Two strictly correlated electrons in a triple dot

In the continuous plane, the density ρ is a sum of normalized Gaussians ∝ exp(−a|r − R|²) with centres R on the z axis: weight 0.25 with a = 1 at z = 0, weight 1.5 with a = 4 at z = 4 and weight 0.25 with a = 1 at z = 5.5. At distance d the two electrons repel with 1/d. V is the least mean repulsion of any plan, a joint distribution of their positions with density ρ.

Bounds on V are rounded outwards (lower ones down, upper ones up). Percentages come from the printed numbers.

Let s be the distance from the z axis. Each electron has ⟨z⟩ = 3.688, a variance of 2.40 in z, and ⟨s²⟩ = 0.219. The mean d² is at most about 4(2.40 + 0.219), which would need a fixed centre of mass. As 1/d is falling and convex in d², V ≥ 0.308, which misses by 53% of V (in percentages, the best upper bound below stands for V). Independent electrons would repel by 1.65 (uncertified).

Putting them on opposite sides of the axis keeps ρ and maximizes d² = (z − z′)² + (s + s′)², which leaves a transport problem in the half-plane of (z, s). On a mesh, a plan that pairs cells gives an upper bound. A bilinear Kantorovich potential with u(r) + u(r′) ≤ 1/d everywhere gives V ≥ ∫ρu. Both allow for the curvature of 1/d, at most 2/d³, inside the cells, and for the density beyond the mesh.
cells | V ≥ | V ≤ | gap/V | time
18×6 | 0.392 | 0.693 | 46% | 0.1 s
30×10 | 0.614 | 0.665 | 7.8% | 0.4 s
48×16 | 0.6448 | 0.6582 | 2.0% | 2 s
72×24 | 0.6510 | 0.6561 | 0.78% | 14 s
108×36 | 0.65323 | 0.65522 | 0.30% | 120 s

Moving the dots, with their shapes fixed (72×24 cells):
centres | V ≥ | V ≤
0, 1, 1.375 | 0.8619 | 0.8670
0, 2, 2.75 | 0.7652 | 0.7701
0, 6, 8.25 | 0.5892 | 0.5946

The rest is uncertified, from the finest mesh. For an electron at a given z, the table has the density per unit length, the mean number to its left, its partner's mean position and distance, u on and off the axis, and half the Hartree potential on the axis, which an independent partner would give. Only the potentials' slopes are comparable.
z | per length | number to the left | partner's z | distance | u, s = 0 | u, s = 0.4 | ½v_H
−0.5 | 0.11 | 0.06 | 4.0 | 4.6 | −0.467 | −0.468 | 0.38
0 | 0.14 | 0.13 | 4.1 | 4.2 | −0.441 | −0.442 | 0.43
0.5 | 0.11 | 0.19 | 4.2 | 3.8 | −0.408 | −0.410 | 0.44
1 | 0.05 | 0.23 | 4.2 | 3.3 | −0.367 | −0.370 | 0.42
1.5 | 0.01 | 0.25 | 4.3 | 2.9 | −0.314 | −0.318 | 0.43
2 | 0.003 | 0.25 | 4.3 | 2.4 | −0.239 | −0.247 | 0.49
2.5 | 0.0005 | 0.25 | 4.3 | 1.9 | −0.127 | −0.144 | 0.61
3 | 0.03 | 0.25 | 4.3 | 1.4 | 0.089 | 0.047 | 0.92
3.5 | 0.63 | 0.37 | 4.4 | 1.1 | 0.477 | 0.355 | 1.82
4 | 1.71 | 1.00 | 2.0 | 3.0 | 0.689 | 0.590 | 2.79
4.5 | 0.67 | 1.65 | 3.6 | 1.1 | 0.519 | 0.388 | 1.89
5 | 0.14 | 1.81 | 3.8 | 1.5 | 0.137 | 0.091 | 1.04
5.5 | 0.14 | 1.87 | 3.8 | 1.9 | −0.079 | −0.098 | 0.76
6 | 0.11 | 1.94 | 3.9 | 2.3 | −0.211 | −0.221 | 0.60

The plan has a correlation coefficient of −0.13 along the axis and −0.55 across it. Its mean d² is 6.12, against the limit of 10.5, and d has mean 2.09 and spread 1.3. With 0.25 electrons below z = 2, both lie on one side of it with probability 0.75; the least possible is 0.75, and independence gives 0.78.